Bose–Hubbard model on the ABAB chain at filling 1/3

Each site of the infinite ABAB chain (sites of two types alternate) holds any number of bosons, n = b†b. An A site (1/2 of all) has 2 neighbours, and a B site has 2 neighbours.
H = −Σ_⟨ij⟩ K_ij + Σ u_i, with K_ij = b_i†b_j + h.c. and u = 10n(n − 1), to which B sites add 6n.
Bound e, the lowest energy per site at mean density ⟨n⟩ = 1/3.

Bounds and percentage ranges are rounded outwards (lower ends down, upper ends up). Gaps and other percentages come from the printed numbers.

Anderson's bound writes H as a sum of overlapping cluster Hamiltonians h, each at least its lowest level. A chemical potential handles the density: replacing u by v = u + 0.6n shifts e by 0.2. Each h conserves N = Σ n, so small N can be diagonalized (levels at or near the minimum are rounded down, to certified floors). For the tail of large N, h is bounded by a sum of one-site floors, since ±K_ij ≤ n_i + n_j.
A bond, from A to B, has h = −K₁₂ + ½v₁ + ½v₂. On |0, 2⟩, |1, 1⟩, |2, 0⟩ it is [16.6, −√2, 0; −√2, 3.6, −√2; 0, −√2, 10.6]. For N = 0…2 the lowest levels are 0, −0.00278, 3.1814. For whole n the floor is 5n² − 5.7n ≥ 3n − 3.7 on A and 5n² − 2.7n ≥ 3n − 0.7 on B, so h ≥ 3N − 4.4, which is at least 1.6 from N = 2 on. So e ≥ −0.2 − 0.00278 ≥ −0.2028.

For the star of bonds around a B site, let h be u + 0.03n at the centre, plus the mean of u + 0.03n − 2K over its 2 neighbours. For N = 0…2 the lowest levels are 0, −0.3009, −0.30171. For whole n the floor is 10n² − 5.97n ≥ 6n − 1.97 on the centre and 5n² − 5.985n ≥ 6n − 6.985 on each of 2 tips, so h ≥ 6N − 15.94, which is at least 2.06 from N = 3 on. The stars add up to H with u replaced by u + 0.03n, so e ≥ −0.01 + 1/2 × (−0.30171) ≥ −0.1609.

Trial states bound e from above. The best Gutzwiller product of one-site states that was found has probabilities P(0), P(1), … ≈ 0.362, 0.638, <0.001, … with |⟨b⟩| = 0.50 on A, and 0.972, 0.028, <0.001, … with |⟨b⟩| = 0.17 on B. From its unrounded amplitudes, on-site energy 0.08793 and hopping −0.16678 give e ≤ −0.0788. Products of clusters of 2 sites, holding 1/2 of the bonds, give −0.1088. Matrix-product states of bond dimension 2, 4, 8 and 12 give −0.1446, −0.1471, −0.1472 and −0.1473.

In the table, a cluster's bonds first have equal weights within a class, each with its share of its ends. Then each u, n and bond gets its own weight. The chemical potential is optimized for every entry. Sectors up to the listed N are certified one by one, on symmetric states, which hold the lowest level by Perron–Frobenius. Reweighting the 10 consecutive sites stalled, so that entry repeats the equal weights' bound. Gaps from the reweighted bounds to −0.1473 are relative to T = 0.278, the size of the hopping energy in the matrix-product state.
clusters | sites | N ≤ | states in the largest sector | e ≥ (equal) | e ≥ (reweighted) | gap | seconds
bonds | 2 | 24 | 25 | −0.2019 | −0.2019 | 20% | 0.1
stars | 3, 3 | 4 | 9 | −0.2019 | −0.1606 | 4.8% | 0.1
4 consecutive sites | 4 | 5 | 56 | −0.1758 | −0.1586 | 4.1% | 0.2
5 consecutive sites | 5, 5 | 6 | 110 | −0.1678 | −0.1570 | 3.5% | 0.3
6 consecutive sites | 6 | 7 | 792 | −0.1712 | −0.1570 | 3.5% | 0.6
7 consecutive sites | 7, 7 | 8 | 1519 | −0.1635 | −0.1512 | 1.4% | 0.9
8 consecutive sites | 8 | 9 | 11440 | −0.1612 | −0.1511 | 1.4% | 7
9 consecutive sites | 9, 9 | 10 | 21942 | −0.1623 | −0.1501 | 1.0% | 12
10 consecutive sites | 10 | 11 | 167960 | −0.1588 | −0.1588 | 4.1% | 300

Once averaged over the lattice's symmetries, a state has the same ⟨n⟩, ⟨u⟩ and ⟨K⟩ throughout each class, and reweighting exploits that. The optimum of the equally weighted 9 consecutive sites has these uncertified averages (leaving out a cluster whose bonds' best weights are nearly 0, where any missing share lies):
part | averages | its best share of the class's u or K
α: 2 A sites of degree 1 | ⟨n⟩ = 0.59, ⟨u⟩ = 0.001 | 0.16
β: 2 B sites of degree 2 | ⟨n⟩ = 0.05, ⟨u⟩ = 0.27 | 0.31
γ: 2 A sites of degree 2 | ⟨n⟩ = 0.50, ⟨u⟩ = 0.002 | 0.49
δ: 2 B sites of degree 2 | ⟨n⟩ = 0.04, ⟨u⟩ = 0.24 | 0.68
ε: 1 A site of degree 2 | ⟨n⟩ = 0.64, ⟨u⟩ = 0.002 | 0.34
2 bonds α–β | ⟨K⟩ = 0.31 | 0.15
2 bonds β–γ | ⟨K⟩ = 0.28 | 0.16
2 bonds γ–δ | ⟨K⟩ = 0.24 | 0.34
2 bonds δ–ε | ⟨K⟩ = 0.28 | 0.35
After reweighting, ⟨u⟩ = 0.003 on A sites, ⟨u⟩ = 0.27 on B sites and ⟨K⟩ = 0.28 on bonds. Leaving the weights of n, of u or of the bonds unoptimized gives −0.1510, −0.1508 or −0.1565. With all weights free, also making equivalent sites agree on every P(n) up to n = 4 adds nothing visible. Thus −0.1501 ≤ e ≤ −0.1473, and the Gutzwiller bound is too high by 24% to 26% of T.

With the hopping scaled by s, using reweighted 8 consecutive sites:
s | e ≥ | Gutzwiller e ≤ | its largest |⟨b⟩|
1/4 | −0.0100 | −0.0046 | 0.47
1/2 | −0.0395 | −0.0188 | 0.48
3/4 | −0.0871 | −0.0432 | 0.49
5/4 | −0.2293 | −0.1269 | 0.52
3/2 | −0.3196 | −0.1884 | 0.53
2 | −0.5294 | −0.3503 | 0.56
As e is concave in s, the true hopping energy at s = 1 is at least (−0.2293 + 0.1473)/0.25 = −0.328 and at most (−0.1473 + 0.0871)/0.25 = −0.2408.